What does it cost to align the spins of Cm²³⁺?

The curium ion Cm²³⁺ has 73 electrons and a fixed nucleus, with H = Σᵢ(−½∇ᵢ² − 96/rᵢ) + W (continuum, nonrelativistic, atomic units), where W sums 1/rᵢⱼ over 2628 pairs. Bound the lowest energy E(S) at total spin S = 1/2, 11/2, 23/2, 33/2, 45/2, 55/2, 63/2, 71/2 and 73/2, and compare it with the ground state's, E₀.

Bounds, including those on the percentage cost of full polarization, are rounded outwards (lower ones down, upper ones up). Gaps and percentages come from the printed numbers.

The Hartree–Fock determinant [Xe] 4f¹⁴ 5d⁵ ⁶S gives E₀ ≤ −28202. A multiplet of spin S or more has a component with 73/2 + S electrons up and 73/2 − S down, which fill levels separately. Without W, shell n holds n² of each at −4608/n²:

S | up, by shell | down, by shell | Σ 1/(2n²) | E(S) ≥
1/2 | 1 + 4 + 9 + 16 + 7 | 1 + 4 + 9 + 16 + 6 | 213/50 | −39261
11/2 | 1 + 4 + 9 + 16 + 12 | 1 + 4 + 9 + 16 + 1 | 213/50 | −39261
23/2 | 1 + 4 + 9 + 16 + 18 | 1 + 4 + 9 + 11 | 3363/800 | −38742
33/2 | 1 + 4 + 9 + 16 + 23 | 1 + 4 + 9 + 6 | 1659/400 | −38224
45/2 | 1 + 4 + 9 + 16 + 25 + 4 | 1 + 4 + 9 | 73/18 | −37376
55/2 | 1 + 4 + 9 + 16 + 25 + 9 | 1 + 4 + 4 | 277/72 | −35456
63/2 | 1 + 4 + 9 + 16 + 25 + 13 | 1 + 4 | 265/72 | −33920
71/2 | 1 + 4 + 9 + 16 + 25 + 17 | 1 | 233/72 | −29824
73/2 | 1 + 4 + 9 + 16 + 25 + 18 | 0 | 11/4 | −25344

This already excludes S = 73/2 for the ground state. Smearing the 73 electrons to Gaussians of width s lowers their repulsion, and their difference from a screening charge (charges q shaped like exp(−r²/a²)) has a positive Coulomb energy. Dropping that square gives Onsager's inequality W ≥ Σᵢu(rᵢ) − D, with u(r) = maxₛ[Σq erf(r/√(a² + s²))/r − 1/(√(2π)s)] and D = ΣΣqq′/√(π(a² + a′²)). That leaves independent electrons, whose lowest levels we add up. In −½∇² − 96/r + u with no condition on the spin, (q, a) = (3.4, 0.021), (13.4, 0.074), (33.1, 0.22), (23, 0.52) gives D ≤ 9332.47 and, per electron, the lower bounds 1s² −4086.46, 2s² −737.89, 2p⁶ −717.57, 3s² −206.23, 3p⁶ −195.79, 3d¹⁰ −175.78, 4s² −69.25, 4p⁶ −64.24, 4d¹⁰ −54.74, 4f¹⁴ −41.51, 5s² −29.92, 5p⁶ −27.75, 5d⁵ −23.80, so E₀ ≥ −19296.94 − 9332.47 ≥ −28630.

Refitting the screening for each S, and taking a determinant of that spin, brackets each excitation energy:

S | determinant | E(S) ≤ | E(S) ≥ | E(S) − E₀
1/2 | [Xe] 4f¹⁴ 5d⁵ | −28202 | −28630 | 0 to 428
11/2 | [Kr] 4d¹⁰ 4f¹⁴ 5s² 5p³ 5d⁵ 5f³ | −28178 | −28603 | 0 to 452
23/2 | [Kr] 4d¹⁰ 4f⁹ 5s 5p³ 5d⁵ 5f⁷ 6s 6p | −28049 | −28461 | 0 to 581
33/2 | [Kr] 4d⁷ 4f⁷ 5s 5p³ 5d⁵ 5f⁷ 5g³ 6s 6p³ | −27858 | −28255 | 0 to 772
45/2 | [Ar] 3d¹⁰ 4s 4p³ 4d⁵ 4f⁷ 5s 5p³ 5d⁵ 5f⁷ 5g⁹ 6s 6p³ | −27540 | −27915 | 287 to 1090
55/2 | [Ar] 3d⁵ 4s 4p³ 4d⁵ 4f⁷ 5s 5p³ 5d⁵ 5f⁷ 5g⁹ 6s 6p³ 6d⁵ | −26620 | −26959 | 1243 to 2010
63/2 | [Ne] 3s 3p³ 3d⁵ 4s 4p³ 4d⁵ 4f⁷ 5s 5p³ 5d⁵ 5f⁷ 5g⁹ 6s 6p³ 6d⁵ 6f⁴ | −25742 | −26048 | 2154 to 2888
71/2 | 1s² 2s 2p³ 3s 3p³ 3d⁵ 4s 4p³ 4d⁵ 4f⁷ 5s 5p³ 5d⁵ 5f⁷ 5g⁹ 6s 6p³ 6d⁵ 6f⁷ 7s | −22613 | −22851 | 5351 to 6017
73/2 | 1s 2s 2p³ 3s 3p³ 3d⁵ 4s 4p³ 4d⁵ 4f⁷ 5s 5p³ 5d⁵ 5f⁷ 5g⁹ 6s 6p³ 6d⁵ 6f⁷ 6g² | −18413 | −18614 | 9588 to 10217

Here are the certificates for four of these rows. For S = 33/2, (q, a) = (3.2, 0.02), (13, 0.072), (26.7, 0.2), (29.5, 0.57) and D ≤ 8533.38 (the unrounded sum of self-energies near 204, 936, 1422, 609 and cross terms near 628, 480, 187, 1843, 753, 1471). For S = 45/2, (q, a) = (2.6, 0.018), (9.7, 0.061), (23.9, 0.16), (36.2, 0.54) and D ≤ 8227.23 (the unrounded sum of self-energies near 150, 615, 1424, 968 and cross terms near 447, 435, 197, 1528, 729, 1733). For S = 63/2, (q, a) = (2.8, 0.019), (11.1, 0.066), (23.2, 0.23), (35.1, 0.62) and D ≤ 6951.71 (the unrounded sum of self-energies near 165, 745, 934, 793 and cross terms near 511, 318, 179, 1214, 705, 1390). For S = 73/2, (q, a) = (2.9, 0.031), (10.8, 0.1), (28.2, 0.29), (30.9, 0.72) and D ≤ 5895.92 (the unrounded sum of self-energies near 108, 465, 1094, 529 and cross terms near 338, 316, 140, 1120, 518, 1267). Lower bounds on the filled levels:

subshell | S = 33/2 | S = 45/2 | S = 63/2 | S = 73/2
1s | 1↑ 1↓ −4102.45 | 1↑ 1↓ −4112.04 | 1↑ 1↓ −4161.33 | 1↑ −4268.79
2s | 1↑ 1↓ −754.27 | 1↑ 1↓ −762.35 | 1↑ 1↓ −805.26 | 1↑ −859.84
2p | 3↑ 3↓ −734.10 | 3↑ 3↓ −742.56 | 3↑ 3↓ −786.89 | 3↑ −849.48
3s | 1↑ 1↓ −221.16 | 1↑ 1↓ −227.27 | 1↑ −255.54 | 1↑ −278.37
3p | 3↑ 3↓ −210.90 | 3↑ 3↓ −217.18 | 3↑ −246.84 | 3↑ −272.05
3d | 5↑ 5↓ −191.28 | 5↑ 5↓ −197.90 | 5↑ −230.96 | 5↑ −259.56
4s | 1↑ 1↓ −79.44 | 1↑ −83.28 | 1↑ −96.39 | 1↑ −105.94
4p | 3↑ 3↓ −74.52 | 3↑ −78.45 | 3↑ −91.99 | 3↑ −102.28
4d | 5↑ 2↓ −65.30 | 5↑ −69.40 | 5↑ −84.00 | 5↑ −95.12
4f | 7↑ −52.87 | 7↑ −57.29 | 7↑ −73.88 | 7↑ −84.91
5s | 1↑ −34.29 | 1↑ −35.45 | 1↑ −41.22 | 1↑ −45.10
5p | 3↑ −32.02 | 3↑ −33.18 | 3↑ −38.99 | 3↑ −43.07
5d | 5↑ −27.88 | 5↑ −29.01 | 5↑ −34.93 | 5↑ −39.11
5f | 7↑ −22.57 | 7↑ −23.64 | 7↑ −29.64 | 7↑ −33.48
5g | 3↑ −17.05 | 9↑ −18.08 | 9↑ −23.18 | 9↑ −26.36
6s | 1↑ −18.38 | 1↑ −18.76 | 1↑ −20.95 | 1↑ −22.32
6p | 3↑ −17.33 | 3↑ −17.70 | 3↑ −19.87 | 3↑ −21.26
6d | empty | empty | 5↑ −17.90 | 5↑ −19.25
6f | empty | empty | 4↑ −15.38 | 7↑ −16.48
6g | empty | empty | empty | 2↑ −13.24

So E(33/2) ≥ −19721.01 − 8533.38 ≥ −28255, E(45/2) ≥ −19687.52 − 8227.23 ≥ −27915, E(63/2) ≥ −19095.42 − 6951.71 ≥ −26048 and E(73/2) ≥ −12717.79 − 5895.92 ≥ −18614. As −27915 > −28202, every ground state of Cm²³⁺ has S ≤ 43/2. S = 33/2 is not excluded: its determinant is 344 above the best one, but its gap is 397. Between neighbouring rows the bounds prove E(45/2) < E(55/2), E(55/2) < E(63/2), E(63/2) < E(71/2) and E(71/2) < E(73/2).

Each gap, split by evaluating the steps in the determinant, against its exchange energy X (uncertified):

S | gap | smearing loss | dropped square | the rest | X | gap/X
1/2 | 428 | 187 | 237 | 4 | 442 | 0.97
11/2 | 425 | 186 | 236 | 3 | 443 | 0.96
23/2 | 412 | 179 | 230 | 3 | 436 | 0.94
33/2 | 397 | 171 | 223 | 3 | 429 | 0.93
45/2 | 375 | 160 | 212 | 3 | 430 | 0.87
55/2 | 339 | 143 | 194 | 2 | 410 | 0.83
63/2 | 306 | 126 | 177 | 3 | 403 | 0.76
71/2 | 238 | 95 | 141 | 2 | 373 | 0.64
73/2 | 201 | 74 | 125 | 2 | 350 | 0.57

From S = 1/2 to 73/2 the antiparallel pairs, which no Fermi hole keeps apart, go from 1332 to 0, and the smearing loss from 42% to 21% of X. Full polarization costs between 33.9% and 35.7% of the total binding energy.